A particle in a polyomino of 16 squares

· A B · · ·
C D E F · ·
G H I J K L
· M N O P ·

A to P are unit squares. Bound the lowest eigenvalue λ of the continuum −∇² in the lettered region, with ψ = 0 on its walls. Then bound the probabilities of some well-occupied squares.

Bounds, including those on probabilities, are rounded outwards (lower ones down, upper ones up). Gaps and the probabilities' ranges come from the printed bounds.

Enlarging the region lowers λ, so the enclosing 6×4 box gives λ ≥ π²(1/36 + 1/16) ≥ 0.8910. Rounding it into a disc of the same area 16 also lowers it (Faber–Krahn), so λ ≥ 2.4048²π/16 ≥ 1.135. Along a wall-to-wall chord of length ℓ, the kinetic energy is at least π²/ℓ² per unit probability. Summed over the axis-parallel chords through a point, 1/ℓ² is 1/36 + 1/16 = 13/144 in H and I; 1/16 + 1/16 = 1/8 in D, E, M and N; 1/36 + 1/9 = 5/36 in J; 1/16 + 1/9 = 25/144 in F and O; 1/36 + 1/4 = 5/18 in G and K; 1/16 + 1/4 = 5/16 in A, B, C and P; and no less in L. So λ ≥ 13π²/144 ≥ 0.8910.

The inscribed 3×3 rectangle DEFHIJMNO gives λ ≤ 2π²/9 ≤ 2.194. A better trial state mixes the normalized ground states of four rectangles, each extended by zero: u₁ on DEFHIJMNO (3×3, level 2.194), u₂ on ABDEHIMN (2×4, level 3.085), u₃ on CDEFGHIJ (4×2, level 3.085) and u₄ on HIJKMNOP (4×2, level 3.085). Where they overlap, (∫uᵢuⱼ, ∫∇uᵢ·∇uⱼ) is (0.722, 1.24) for u₁u₂, u₁u₃ and u₁u₄; (0.720, 0.889) for u₂u₃; (0.360, 0.445) for u₂u₄; (0.240, −0.533) for u₃u₄. These are rounded to the safe side, and ψ = 7u₁ + 6u₂ + 10u₃ + 9u₄ has ∫ψ² ≥ 687.18 and ∫|∇ψ|² ≤ 1269.751, so λ ≤ 1.848.

Hersch's method gives each shared edge its own number p, and adds p∫ψ² over that edge to the energy on one side and −p∫ψ² on the other, which changes nothing in total. Each square then separates into intervals with these Robin coefficients at their ends (∞ at walls), and λ is at least the lowest square's level. The table gives each interval's two coefficients and its ground state, with rounded constants and coordinates measured within the square, and adds up the exact levels, each rounded down.

square | x ends: ground state | y ends: ground state | level ≥
A | (∞, −0.1): sin(1.50x) | (−1.26, ∞): sinh(0.907(1−y)) | 2.263 − 0.822 = 1.441
B | (0.1, ∞): sin(1.63(1−x)) | (−1.37, ∞): sinh(1.09(1−y)) | 2.663 − 1.196 = 1.467
C | (∞, −1.3): sinh(0.978x) | (−0.03, ∞): sin(1.55(1−y)) | −0.956 + 2.407 = 1.451
D | (1.3, −0.14): sin(0.834x + 0.57) | (−0.09, 1.26): cos(0.865y + 0.10) | 0.695 + 0.748 = 1.443
E | (0.14, 0.86): cos(0.910x − 0.15) | (−0.22, 1.37): sin(0.779(1−y) + 0.52) | 0.827 + 0.606 = 1.433
F | (−0.86, ∞): sin(0.639(1−x)) | (−0.63, ∞): sin(1.02(1−y)) | 0.408 + 1.031 = 1.439
G | (∞, −1.34): sinh(1.05x) | (∞, 0.03): sin(1.59y) | −1.093 + 2.527 = 1.434
H | (1.34, −0.26): sin(0.730x + 0.50) | (1.11, 0.09): cos(0.955y − 0.86) | 0.532 + 0.911 = 1.443
I | (0.26, 0.41): cos(0.794x − 0.32) | (0.7, 0.22): cos(0.900y − 0.66) | 0.629 + 0.810 = 1.439
J | (−0.41, 1.51): sin(0.591(1−x) + 0.37) | (0.57, 0.63): cos(1.04y − 0.50) | 0.349 + 1.088 = 1.437
K | (−1.51, 2.92): sinh(1.46(1−x) + 0.55) | (0.63, ∞): sin(1.89(1−y)) | −2.121 + 3.580 = 1.459
L | (−2.92, ∞): sinh(2.90(1−x)) | (∞, ∞): sin(πy) | −8.425 + 9.869 = 1.444
M | (∞, −0.32): sin(1.34x) | (∞, −1.11): sinh(0.581y) | 1.783 − 0.338 = 1.445
N | (0.32, 0.3): cos(0.768x − 0.39) | (∞, −0.7): sin(0.921y) | 0.589 + 0.847 = 1.436
O | (−0.3, 0.86): sin(0.504(1−x) + 0.53) | (∞, −0.57): sin(1.09y) | 0.253 + 1.184 = 1.437
P | (−0.86, ∞): sin(0.639(1−x)) | (∞, −0.63): sin(1.02y) | 0.408 + 1.031 = 1.439

Hence λ ≥ 1.433, set by E. Subdividing tightens this. Each row below uses the optimal p on its grid for the lower bound, and Rayleigh–Ritz with piecewise biquadratic functions for the upper one. Graded parts grow as 1:3:5:… from both ends.

parts per side | numbers p | functions | lower | upper | gap/upper | time
1 | 22 | 45 | 1.440 | 1.568 | 8.2% | 6 ms
2 equal | 108 | 217 | 1.490 | 1.556 | 4.2% | 10 ms
4 equal | 472 | 945 | 1.519 | 1.550 | 2.0% | 30 ms
8 equal | 1968 | 3937 | 1.534 | 1.548 | 0.90% | 0.1 s
8 graded | 1968 | 3937 | 1.5397 | 1.5469 | 0.47% | 0.1 s
16 graded | 8032 | 16065 | 1.5446 | 1.5467 | 0.14% | 0.8 s

The certificate's 1.433 closes 72% of the gap between Faber–Krahn's 1.135 and the upper bound 1.5467.

Add a potential ±v where the ground state has probability P. As a trial state it gives λ(±v) ≤ λ ± vP, so with λ ≤ 1.5467, Hersch's lower bounds on λ(+v) and λ(−v) confine P.

place | v | λ(+v) ≥ | λ(−v) ≥ | proved range of P | best trial state
I | 0.5 | 1.6615 | 1.4137 | 22.9% to 26.6% | 24.8%
E | 0.5 | 1.6150 | 1.4614 | 13.6% to 17.1% | 15.3%
H | 0.5 | 1.6104 | 1.4658 | 12.7% to 16.2% | 14.4%
D | 0.5 | 1.5977 | 1.4782 | 10.2% to 13.7% | 11.9%